⁵¹Mn in the d3/2–f7/2 shell model with pairing and quadrupole forces, spin 9/2

⁵¹Mn is modelled as nine protons and ten neutrons outside an inert ³²S core, in the finite basis of the orbits 0d3/2 and 0f7/2 at ε = 0 and 2.9 MeV. They interact only through isovector pairing of time-reversed states, with G = 0.5 MeV (so that a J = 0 pair in one orbit gains (j + ½)G), and the force −0.07 MeV·(r₁r₂/b²)² P₂(cos θ₁₂) between distinct nucleons, for oscillator orbitals of length b. Bound E, the lowest of the 190 levels with spin I = 9/2 and either parity.

Bounds are rounded outwards (lower ones down, upper ones up). Gaps come from the printed numbers.

Diagonal elements of the interaction V, in MeV:
d3/2–d3/2, J = 0…3: −1.17, −0.03, 0.10, −0.03
d3/2–f7/2, J = 2…5: −0.16, 0.05, 0.14, −0.07 (T = 0) and −0.16, 0.05, 0.14, −0.07 (T = 1)
f7/2–f7/2, J = 0…7: −2.34, −0.27, −0.16, −0.02, 0.11, 0.18, 0.11, −0.16
Between J = 0 pairs in d3/2, f7/2, V ≈ [−1.17, −1.41; −1.41, −2.34].

Average over all determinants of protons (d3/2)⁴ (f7/2)⁵, neutrons (d3/2)⁴ (f7/2)⁶. Pair counts times means of the unrounded V, isospin 0 then 1, are 10·(−0.0343) + 18·(−0.1095) for d3/2–d3/2 and 16.875·(−0.0375) + 38.125·(−0.0232) for f7/2–f7/2, with a mean of 0 for the other 88 pairs. With Σε = 31.9, this centroid, taken without regard to spin, is 28.07.

H is the sum over 171 pairs of V + (ε₁ + ε₂)/18, whose lowest eigenvalues, with their (J, T), are at least −3.070 (0⁺, 1), −0.118 (0⁺, 1), −0.035 (1⁺, 0), −0.035 (3⁺, 0) and 0.003 (2⁻, 0). So E ≥ 171·(−3.070) ≥ −524.97. By Sasaki's bound one pair state holds at most (19 − 1)/2 = 9 pairs, so filling the multiplets gives E ≥ 27·(−3.070) + 27·(−0.118) + 27·(−0.035) + 63·(−0.035) + 27·0.003 ≥ −89.15.

Minimizing ⟨H⟩ over two-body density matrices that obey necessary conditions gives a lower bound. Coupled to good angular momentum, the matrix has 24 entries, with ⟨I²⟩ = 99/4 (which fixes the spin only on average) and ⟨T²⟩ ≥ 3/4. D, Q and G require ⟨O†O⟩ ≥ 0 for O = aa, a†a† and a†a, and T1 and T2 require ⟨O†O + OO†⟩ ≥ 0 for a†a†a† and a†a†a, in blocks labelled by the rank, parity and isospin of O. Where a row's optimum clearly violates a block not yet imposed, one is named.
conditions | blocks, largest size | E ≥ | gap | violated eigenvalue | time
D | 16, 2 | −278.23 | 10800% | G(1⁺, 0): −20 | 20 ms
DQ | 32, 2 | 11.14 | 502% | G(1⁺, 0): −0.33 | 30 ms
DG | 40, 2 | 20.50 | 169% | Q(5⁺, 0): −0.19 | 30 ms
DQG | 56, 2 | 21.29 | 141% | T2(9/2⁻, 1/2): −0.095 | 40 ms
+T1 | 89, 7 | 21.29 | 141% | T2(9/2⁻, 1/2): −0.095 | 90 ms
+T2 | 128, 20 | 22.37 | 103% | – | 0.2 s
From above, diagonalization in the better parity sector (396 states, 0.2 s) gives 25.26. So 22.37 ≤ E ≤ 25.26 MeV, with the lower bound from the +T2 row, whose own certificate isn't printed. Gaps to that upper bound are shares of 2.81 MeV, the trial state's gain below the centroid.

In the trial state, the DQG certificate's squares make up its gap of 3.97 MeV (G 92%, Q 8%). Of its 24 G blocks, these matter most. Listed, from unrounded values, are the lowest eigenvalue at the DQ optimum, the MeV lost if the block is dropped, its squares' value in the trial state, and the main transitions in its leading square.
block | eigenvalue | loss | value | transitions
(3⁺, 0) | −0.33 | 0.91 | 1.32 | 97% d3/2→d3/2
(5⁺, 0) | −0.25 | 0.87 | 0.60 | 100% f7/2→f7/2
(7⁺, 0) | −0.26 | 0.46 | 1.05 | 100% f7/2→f7/2
(5⁻, 0) | −0.30 | 0.17 | 0.12 | 92% f7/2→d3/2, 8% d3/2→f7/2
(2⁻, 0) | −0.30 | 0.16 | 0.05 | 93% f7/2→d3/2, 7% d3/2→f7/2
(4⁻, 0) | −0.30 | 0.12 | 0.09 | 93% f7/2→d3/2, 7% d3/2→f7/2
(3⁻, 0) | −0.30 | 0.10 | 0.07 | 93% f7/2→d3/2, 7% d3/2→f7/2
(1⁺, 1) | −0.30 | 0.096 | 0.34 | 98% f7/2→f7/2

The orbits' occupations (uncertified), and the number of pairs in the fullest J = 0 isotriplet:
optimum | d3/2 | f7/2 | pairs
DQ | 7.13 | 11.87 | 7.61
DQG | 7.82 | 11.18 | 3.85
+T1 | 7.82 | 11.18 | 3.85
+T2 | 7.83 | 11.17 | 3.62
diagonalization | 7.93 | 11.07 | 3.04

The lowest level of each of these spins, with the same H, has these two lower bounds and upper bound:
I | DQG | +T2 | E ≤
1/2 | 20.99 | 21.64 | 26.26
3/2 | 21.03 | 21.72 | 25.14
5/2 | 21.09 | 21.87 | 24.64
7/2 | 21.17 | 22.09 | 23.20
9/2 | 21.29 | 22.37 | 25.26
11/2 | 21.44 | 22.73 | 25.06
13/2 | 21.61 | 23.15 | 26.21
These figures can't order I = 1/2, 3/2, 5/2, 9/2, 11/2 or 13/2 against I = 7/2. A mixture of the I = 7/2 and 13/2 trial states has the same ⟨I²⟩ as I = 9/2 and an energy of at most 24.03, so no further positivity condition could lift that spin's bound above that energy.